Choosing moments to bound the energy of an acyclic C₁₄H₁₆ non-Kekulé diradical in the extended Hubbard model

The molecule is C₁₄H₁₆, with the SMILES [CH2]C=C(C=C)C(=CC=C)C(=C)C([CH2])=C. Its 14 carbons, numbered in that order, have one π orbital each, and the 13 bonds are 1–2–3–4–5, 6–7–8–9, 10–11, 12–13, 3–6, 6–10, 10–12 and 12–14. The Hamiltonian is H = −t Σ hᵢⱼ + U Σ nᵢ↑nᵢ↓ + V Σ (nᵢ − 1)(nⱼ − 1), where hᵢⱼ = Σσ (c†ᵢσ cⱼσ + h.c.) hops along a bond. Here t = 1, U = 4 and V = 1.5 on the bonds, so energies are in units of t.

E₀ is the lowest energy of this finite lattice model with 14 π electrons. Which of 10 families of constraints raise a lower bound on it most cheaply?

Bounds are rounded outwards (lower ones down, upper ones up). Unless stated otherwise, gaps and percentages come from the printed numbers.

The Hückel levels are ±2.285, ±1.798, ±1.513, ±1 (twice), ±0.509 and 0 (twice), so 14 free electrons leave an open shell, with two in the two orbitals at 0, at a total of −16.21. With the interaction, the best determinant found, with Sᶻ = 1, gives E₀ ≤ −8.284, and a matrix-product state of bond dimension 200 gives E₀ ≤ −9.486. Their difference, 1.202, serves as the correlation energy.

A ground state makes the matrix ⟨A†B⟩ positive semidefinite for A, B in any list of operators, and has ⟨A†(Σnᵢ − 14)⟩ = 0, so the least ⟨H⟩ under these conditions is a lower bound. The first list has 1, cᵢσ, nᵢ, nᵢ↑nᵢ↓, cᵢ↑cᵢ↓, the spins Sᵢ and their adjoints. Averaging over spin rotations, particle–hole conjugation and the four permutations of the atoms that preserve H leaves 278 unknown moments, and the bound is −16.209, which up to rounding is no better than dropping the interaction. No state has the optimal moments found. They make atom 12 empty, single and double with probabilities p₀ = 0.000, p₁ = 1.000 and p₂ = 0.000, for which Cauchy–Schwarz limits √(⟨h₁₀,₁₂⟩² + ⟨h₁₂,₁₃⟩² + ⟨h₁₂,₁₄⟩²) to √(8p₁)(√p₀ + √p₂) = 0.00, yet they have √(0.706² + 1.320² + 1.320²) = 2.00.

At atom 3 the equations of motion are
  [c₃↑, H] = −c₂↑ − c₄↑ − c₆↑ + 4n₃↓c₃↑ + φc₃↑,
  [n₃↓c₃↑, H] = 4n₃↓c₃↑ + φn₃↓c₃↑ − (n₃↓c₂↑ − S⁻₃c₂↓ + c†₂↓c₃↑c₃↓) − (n₃↓c₄↑ − S⁻₃c₄↓ + c†₄↓c₃↑c₃↓) − (n₃↓c₆↑ − S⁻₃c₆↓ + c†₆↓c₃↑c₃↓),
where φ = 1.5(n₂ − 1) + 1.5(n₄ − 1) + 1.5(n₆ − 1) is the potential of the other atoms.
They suggest some of these 10 candidates, each taken together with adjoints, spin-rotated images and i ↔ j:
- Hubbard operators: nᵢ↓cᵢ↑ on the 14 atoms
- singlet pairs: cᵢ↑cⱼ↓ − cᵢ↓cⱼ↑ on the 13 bonds
- triplet pairs: cᵢ↑cⱼ↑ on the 13 bonds
- spin-dressed electrons: Sᶻᵢcⱼ↑ + S⁻ᵢcⱼ↓ on the 13 bonds
- pair-dressed holes: c†ⱼ↓cᵢ↑cᵢ↓ on the 13 bonds
- exchange operators: Sᵢ·Sⱼ on the 13 bonds
- assisted hops: Σσ (nᵢ,−σ − ½)c†ᵢσ cⱼσ on the 13 bonds
- distant charge dressings: nᵢcₖ↑ on the 16 pairs i, k two bonds apart
- two-site density matrices: ρ ⪰ 0 on the 13 bonds
- three-site density matrices: ρ ⪰ 0 on the 16 connected triples

Each round tries every candidate left. The table gives the share of the remaining gap that it closes, and in brackets the moments that it adds. Of those that close at least 2% and a third of the round's largest share, the best per added moment is kept. A row ends when its family is kept. We stop after six rounds. Figures for sets whose bounds aren't printed use unrounded values.

candidate | round 1 | round 2 | round 3 | round 4 | round 5 | round 6
Hubbard operators | 41% (84) | 33% (74)
singlet pairs | 27% (49) | 8% (49) | 0% (49) | 0% (49) | 4% (36) | 0.1% (36)
triplet pairs | 0% (49) | 0% (49) | 0% (49) | 0% (49) | 0% (36) | 0% (36)
spin-dressed electrons | 0% (189) | 25% (179) | 34% (274) | 18% (477) | 36% (392)
pair-dressed holes | 27% (168) | 12% (168) | 8% (263) | 8% (466) | 9% (392) | 8% (508)
exchange operators | 0% (144) | 0% (144) | 0% (144) | 0% (144) | 1% (107) | 0% (107)
assisted hops | 28% (562) | 37% (552) | 30% (552) | 4% (502) | 9% (402) | 10% (376)
distant charge dressings | 0% (247) | 9% (247) | 51% (359)
two-site density matrices | 24% (10)
three-site density matrices | 68% (452) | 57% (442) | 54% (418) | 26% (394)

round | added | moments | largest block | seconds for the kept set | E₀ ≥ | gap/correlation energy
1 | two-site density matrices | 288 | 12 | 0.3 | −14.582 | 424%
2 | Hubbard operators | 362 | 22 | 0.3 | −12.922 | 286%
3 | distant charge dressings | 721 | 46 | 0.8 | −11.156 | 139%
4 | three-site density matrices | 1115 | 46 | 2.6 | −10.721 | 103%
5 | spin-dressed electrons | 1507 | 66 | 4.5 | −10.280 | 66%
6 | assisted hops | 1883 | 66 | 5.6 | −10.201 | 59%

The distant charge dressings work together with the Hubbard operators: they raise the bound by 0.475 in round 2, but by 1.766 in round 3. Once the distant charge dressings are in, the gain from three-site density matrices falls from 1.872 to 0.435. Leaving one family out of the final set multiplies its gap by 1.00 (two-site density matrices), 1.29 (Hubbard operators), 1.15 (distant charge dressings), 1.73 (three-site density matrices), 1.57 (spin-dressed electrons) and 1.11 (assisted hops).

Here are some uncertified moments of the optima found, beside the symmetry-averaged trial state's. Spin correlations are left out where the energy needn't fix them yet.

moment | round 1 | round 2 | round 6 | trial state
⟨n₁↑n₁↓⟩ | 0.083 | 0.127 | 0.112 | 0.111
⟨n₂↑n₂↓⟩ | 0.084 | 0.187 | 0.158 | 0.148
⟨n₃↑n₃↓⟩ | 0.084 | 0.187 | 0.180 | 0.157
⟨n₆↑n₆↓⟩ | 0.090 | 0.187 | 0.196 | 0.171
⟨n₇↑n₇↓⟩ | 0.066 | 0.180 | 0.158 | 0.138
⟨n₈↑n₈↓⟩ | 0.069 | 0.180 | 0.158 | 0.149
⟨n₉↑n₉↓⟩ | 0.069 | 0.114 | 0.108 | 0.108
⟨h₁₂⟩ | 1.486 | 1.563 | 1.407 | 1.479
⟨h₂₃⟩ | 1.161 | 1.026 | 0.967 | 0.833
⟨h₃₆⟩ | 0.916 | 0.992 | 0.995 | 0.951
⟨h₆₇⟩ | 1.201 | 1.248 | 1.180 | 1.153
⟨h₆,₁₀⟩ | 0.953 | 0.790 | 0.822 | 0.677
⟨h₇₈⟩ | 1.353 | 1.137 | 1.052 | 0.902
⟨h₈₉⟩ | 1.367 | 1.487 | 1.359 | 1.446
⟨S₁·S₂⟩ | – | – | −0.400 | −0.448
⟨S₂·S₃⟩ | – | – | −0.188 | −0.159
⟨S₃·S₆⟩ | – | – | −0.172 | −0.193
⟨S₆·S₇⟩ | – | – | −0.235 | −0.278
⟨S₆·S₁₀⟩ | – | – | −0.101 | −0.097
⟨S₇·S₈⟩ | – | – | −0.224 | −0.190

With the multipliers checked in interval arithmetic, the families kept give −10.201 ≤ E₀ ≤ −9.486. For other values of V, here is the bracket with the first list and Hubbard operators, and the share of it that one more family closes.

V | 0 | 0.5 | 1 | 2 | 4
E₀ ≤ | −7.373 | −7.966 | −8.658 | −10.528 | −23.661
E₀ ≥ | −8.631 | −9.873 | −11.433 | −16.260 | −31.609
singlet pairs | 0% | 0% | 0% | 0.3% | 1%
triplet pairs | 0% | 0% | 0% | 0% | 0%
spin-dressed electrons | 56% | 33% | 18% | 10% | 6%
pair-dressed holes | 8% | 5% | 3% | 3% | 6%
exchange operators | 0% | 0% | 0% | 0% | 0%
assisted hops | 0% | 1% | 1% | 7% | 9%
distant charge dressings | 5% | 31% | 47% | 64% | 54%
two-site density matrices | 0% | 7% | 10% | 18% | 15%
three-site density matrices | 36% | 50% | 57% | 63% | 59%